Delsarte–Yudin and Cohn–Woo three-point bounds for 67 particles on the sphere S¹⁰ with the Riesz repulsion 1/r⁴

N = 67 classical particles lie on the unit sphere in ℝ¹¹, and r is the chord between two. The energy E sums 1/r⁴ over all 2211 pairs, and E₀ is its minimum.

Bounds are rounded outwards (lower ones down, upper ones up). The percentages that pairs and triples leave or close come from the printed bounds.

With t = x·y = 1 − r²/2, a pair has f(t) = 1/(2 − 2t)². The zonal polynomials of S¹⁰ are P₁ = t, P₂ = (11t² − 1)/10, P₃ = (13t³ − 3t)/10, P₄ = (65t⁴ − 26t² + 1)/40, … By the addition theorem, each structure factor S_k = 1 + (2/67) Σ_pairs P_k(t) is a sum of squares. For h = Σ c_k P_k,
E = 2244.5 c₀ − 33.5 h(1) + Σ_pairs (f − h) + 33.5 Σ_(k≥1) c_k S_k,
so E₀ ≥ 2244.5 c₀ − 33.5 h(1) if h ≤ f and c₁, c₂, … ≥ 0.

Where should h touch f? The uniform moments are ⟨t^j⟩ = 0, 1/11, 0, 3/143, … If S₁ to S_m vanished, a particle's 66 partners would have Σ t^j = 67⟨t^j⟩ − 1 = −1, 56/11, −1, 58/143, … up to j = m. Rule m, the Gauss or Radau quadrature for these sums, puts w partners at each root t of a polynomial. As f's derivatives are nonnegative, its Hermite interpolant there is an h ≤ f. Each has c_k ≥ 0, and proves E₀ ≥ 33.5 Σ w f. The last column is the rule's own 1 + Σ w P_(m+1)(t), which no real configuration can make negative. All entries are calculated from the unrounded t and w.
m | polynomial | t (w) | f(t) | lower bound | S_(m+1)
1 | 66t + 1 | −0.015 (66) | 0.2426 | 536 | −5.6
2 | (t + 1)(143t − 9) | −1 (4.85), 0.063 (61.15) | 0.06250, 0.2847 | 593.3 | −5.0
3 | 121t² + 22t − 9 | −0.378 (24.3), 0.197 (41.7) | 0.1316, 0.3873 | 648.11 | 0.25
At m = 4 the rule needs w = −0.30 at t = −1. Rule 3 has S₅ = 1.8, S₆ = 1.4, S₇ = 0.60, S₈ = 0.86, S₉ = 1.2, and nothing negative up to k = 16, so by duality those degrees add nothing.

For an explicit h of degree 3, round the nodes to −0.4, −0.4, 0.2, 0.2 (doubled where h is tangent). Calculated unrounded and shown to 5 decimals, f's divided differences are
order 0: 0.12755, 0.12755, 0.39063, 0.39063
order 1: 0.18222, 0.43846, 0.97656
order 2: 0.42707, 0.89684
order 3: 0.78296
h = 0.12755 + 0.18222(t + 0.4) + 0.42707(t + 0.4)² + 0.78296(t + 0.4)²(t − 0.2)
= 0.24371 + 0.52387t + 0.89684t² + 0.78296t³
= 0.32524 + 0.70455 P₁ + 0.81531 P₂ + 0.60228 P₃.
Here f − h = (t + 0.4)²(t − 0.2)² f⁽⁴⁾(ξ)/24 ≥ 0, h(1) = 2.4474 and E₀ ≥ 648.0.

Could real particles follow rule 3? Call its shells A, B. The polynomials ℓ_a = Σ ℓ_ak P_k that are 1 on shell a and 0 on the others are 0.3419 − 1.7393 P₁, 0.6581 + 1.7393 P₁. Sums of their products would be uniform averages, so a pair in shell c, at t, would carry 67 Σ ℓ_ak ℓ_bk P_k(t)/n_k − ℓ_a(1)δ_bc − ℓ_b(1)δ_ac triangles with the other sides a and b, where n_k = 1, 11 counts harmonics. The table uses the unrounded t and ℓ.
ab on c | Gram determinant | count
AA on A | 0.462 | 3.654
AB on A | 0.731 | 19.649
BB on A | 0.75 | 22.047
AA on B | 0.731 | 11.453
AB on B | 0.75 | 12.851
BB on B | 0.899 | 27.846
The counts aren't all integers. About one particle, each of its B partners would see others at azimuthal cosines −0.434 (×12.851), 0.164 (×27.846), so (from the unrounded values) their structure factors on S⁹ would start 0, 0, 0.1, 0.73, 1.72, 1.11.

For three distinct particles x, y, z let u = x·y, v = x·z, p = y·z − uv and q = (1 − u²)(1 − v²). The zonal polynomials of the azimuths about x become Q₀ = 1, Q₁ = p, Q₂ = (10p² − q)/9, Q₃ = (4p³ − pq)/3, Q₄ = (56p⁴ − 24p²q + q²)/33, Q₅ = (224p⁵ − 140p³q + 15pq²)/99, … Averaged over triples, M_k[i, j] = 65⟨u^i v^j Q_k⟩ + ⟨u^(i+j) (1 − u²)^k⟩ is positive semidefinite, by the same addition theorem, and the Gram determinant requires q ≥ p². A semidefinite program adds this up to total degree D, and interval arithmetic verifies its bound.
D | moments | nearest shells t (w) with w > 0.06, uncertified | lower bound | seconds
6 | 22 | −0.38 (24.3), 0.2 (41.7) | no gain | 0.2
8 | 40 | −0.38 (24.3), 0.2 (41.7) | no gain | 0.2
10 | 66 | −0.38 (24.3), 0.2 (41.7) | no gain | 0.4
12 | 101 | −0.38 (24.3), 0.2 (41.7) | no gain | 1.3

The best of 1000 numerical descents has, numerically, 67 inequivalent sites, with t from −0.56 to 0.338. Its verified energy gives 648.11 ≤ E₀ ≤ 652.73. Random positions average 829.1, so the correlation energy (the amount that the upper bound saves) is 176.4. Pairs alone leave 2.6% of the correlation energy. Triples close 0% of that at D = 6, 0% at D = 8, 0% at D = 10 and 0% at D = 12, leaving 2.6%.